Ground-state bootstrap of a Kerr oscillator with four-photon driving

A bosonic mode a has, with no cut-off on the number of quanta,
  H = a†²a² − 2a†a + 0.1(a†⁴ + a⁴) − 0.25(a†³a + a†a³).
Bound its lowest eigenvalue E₀ on both sides.

Bounds, including derived ones, are rounded outwards (lower ones down, upper ones up). Widths, growth factors and percentages come from the printed numbers, and keep two significant digits.

Means are taken in a ground state, averaged over a → −a and complex conjugation, so they are real. The equation of motion is
  [a, H] = 0.4a†³ − 0.75a†²a + 2a†a² − 0.25a³ − 2a
For y(m, n) = ⟨a†ᵐaⁿ⟩, stationarity is the recursion
  −0.4n y(m + 3, n − 1) − 0.25(m − 3n) y(m + 2, n) + 2(m − n) y(m + 1, n + 1) − 0.25(3m − n) y(m, n + 2) + 0.4m y(m − 1, n + 3) − 0.6n(n − 1) y(m + 2, n − 2) + 0.75n(n − 1) y(m + 1, n − 1) + (m − n)(m + n − 3) y(m, n) − 0.75m(m − 1) y(m − 1, n + 1) + 0.6m(m − 1) y(m − 2, n + 2) − 0.4n(n − 2)(n − 1) y(m + 1, n − 3) + 0.25n(n − 2)(n − 1) y(m, n − 2) − 0.25m(m − 2)(m − 1) y(m − 2, n) + 0.4m(m − 2)(m − 1) y(m − 3, n + 1) − 0.1n(n − 3)(n − 2)(n − 1) y(m, n − 4) + 0.1m(m − 3)(m − 2)(m − 1) y(m − 4, n) = 0
Some of its first cases, as ⟨[O, H]⟩ = 0, are
  O = a²: −0.5⟨a⁴⟩ + 4.8⟨a†a³⟩ − 1.5⟨a†²a²⟩ − 0.8⟨a²⟩ − 1.5⟨a†a⟩ = 0
  O = a†a³: −0.4⟨a⁶⟩ + 5.2⟨a†²a⁴⟩ − 2⟨a†³a³⟩ + 5.6⟨a†a³⟩ − 4.5⟨a†²a²⟩ + 2.4⟨a²⟩ − 1.5⟨a†a⟩ = 0
  O = a⁴: −⟨a⁶⟩ + 8⟨a†a⁵⟩ − 3⟨a†²a⁴⟩ + 1.6⟨a†³a³⟩ + 4⟨a⁴⟩ − 9⟨a†a³⟩ + 7.2⟨a†²a²⟩ − 6⟨a²⟩ + 9.6⟨a†a⟩ + 2.4 = 0
  O = a†a⁵: −0.4⟨a⁸⟩ − 0.5⟨a†a⁷⟩ + 8⟨a†²a⁶⟩ − 3.5⟨a†³a⁵⟩ + 2⟨a†⁴a⁴⟩ + 12⟨a†a⁵⟩ − 15⟨a†²a⁴⟩ + 12⟨a†³a³⟩ − 15⟨a†a³⟩ + 24⟨a†²a²⟩ + 12⟨a†a⟩ = 0
No operator lowers the ground energy, so ⟨O†[H, O]⟩ ≥ 0:
  O = a: −0.4⟨a⁴⟩ + ⟨a†a³⟩ − 2⟨a†²a²⟩ + 2⟨a†a⟩ ≥ 0
  O = a†: 0.4⟨a⁴⟩ − ⟨a†a³⟩ + 2⟨a†²a²⟩ − 1.5⟨a²⟩ + 2⟨a†a⟩ − 2 ≥ 0
  O = a†a: −1.6⟨a⁴⟩ + ⟨a†a³⟩ ≥ 0
  O = a²: −0.8⟨a†a⁵⟩ + 2⟨a†²a⁴⟩ − 4⟨a†³a³⟩ − 1.2⟨a⁴⟩ + 1.5⟨a†a³⟩ + 2⟨a†²a²⟩ ≥ 0
  O = a†²: 0.8⟨a†a⁵⟩ − 2⟨a†²a⁴⟩ + 4⟨a†³a³⟩ + 2.8⟨a⁴⟩ − 11.5⟨a†a³⟩ + 22⟨a†²a²⟩ − 12⟨a²⟩ + 16⟨a†a⟩ − 4 ≥ 0

For a short certificate, H equals −3.3 + v†Gv, where the positive pivots of G's Gaussian elimination show that it is a sum of squares:
  v = (a², a†a, a†², 1), G = [0.219, −0.14, 0.1, 0.08; −0.14, 0.73, −0.11, −1.467; 0.1, −0.11, 0.051, 0.14; 0.08, −1.467, 0.14, 3.198], pivots ≈ 0.22, 0.64, 0.0020, 0.038
So E₀ ≥ −3.3. With squares only, the optimum has ⟨(a†a − 2)(a†a − 3)⟩ = −0.11, which no whole number of quanta allows. Imposing (a†a − 1)(a†a − 2) ≥ 0, (a†a − 2)(a†a − 3) ≥ 0 and (a†a − 3)(a†a − 4) ≥ 0, chosen near the mean number of quanta that diagonalization gives, closes 2.4% of its distance from the best upper bound found below.

By themselves, squares O†O with O above degree 2 add nothing, since their leading terms can't cancel. They count in the rows that impose both ⟨O†O⟩ ≥ 0 and ⟨O†[H, O]⟩ ≥ 0, which do not use the products. The table has the least and greatest ⟨H⟩ that the constraints allow, for all O up to a degree, from exactly checked semidefinite duals. The width between them is relative to 0.975, the best upper bound's gain over the best coherent state, whose energy is about −1.553.

constraints | free moments | lower | upper | width | seconds
squares only | 5 | −3.230 | none | — | 0.02
squares and such products | 5 | −3.213 | none | — | 0.04
both, degree 2 | 6 | −3.230 | −0.606 | 2.7 | 0.04
both, degree 3 | 8 | −2.848 | −1.086 | 1.8 | 0.08
both, degree 4 | 10 | −2.52839 | −1.314 | 1.2 | 0.09
both, degree 5 | 12 | −2.5281484 | −2.5217 | 0.0066 | 0.2
both, degree 6 | 14 | −2.528147055 | −2.5281450 | 2.1×10⁻⁶ | 0.3
both, degree 7 | 16 | −2.528147055 | −2.528147054 | 1.0×10⁻⁹ | 0.7

A trial state with 70 oscillator states gives E₀ ≤ −2.528147054. With constraints left out at degree 5, each bound's distance from the opposite end of the best interval, [−2.528147055, −2.528147054], grows by the factor in brackets:

restriction | lower | upper
O above degree 2 only annihilates | −2.952 (×3.1×10⁵) | −0.606 (×300)
O above degree 2 has at most one creation operator | −2.630 (×76000) | −0.732 (×280)
⟨O†[H, O]⟩ ≥ 0 only to degree 4, stationarity kept | −2.5281484 (×1.0) | −2.269 (×40)
⟨O†O⟩ only to degree 4 | −2.52825 (×76) | −2.308 (×34)

With ⟨H⟩ at most the trial state's energy, the constraints bound other means, beside uncertified values.

mean of | certified at degree 5 | an optimum with squares only
a†a | [2.13483, 2.13485] | 2.24
a†²a² | [2.74353, 2.74357] | 2.86
a†² + a² | [1.44355, 1.44356] | 1.44

The best coherent state, rounded to a = −1.1 − 0.5i, gives E₀ ≤ −1.546. On the Fock states |0⟩, |2⟩, |4⟩, |6⟩, |8⟩,
  H = [0, 0, 0.2√6, 0, 0; 0, −2, −√3, 0.6√10, 0; 0.2√6, −√3, 4, −√30, 0.4√105; 0, 0.6√10, −√30, 18, −3√14; 0, 0, 0.4√105, −3√14, 40],
and the vector (−0.05, 1, 0.25, −0.04, −0.04) gives E₀ ≤ −2.5235. The ratio ⟨a†²a²⟩/⟨a†a⟩² is in [0.6019, 0.6020], so the number distribution is narrower than Poisson's.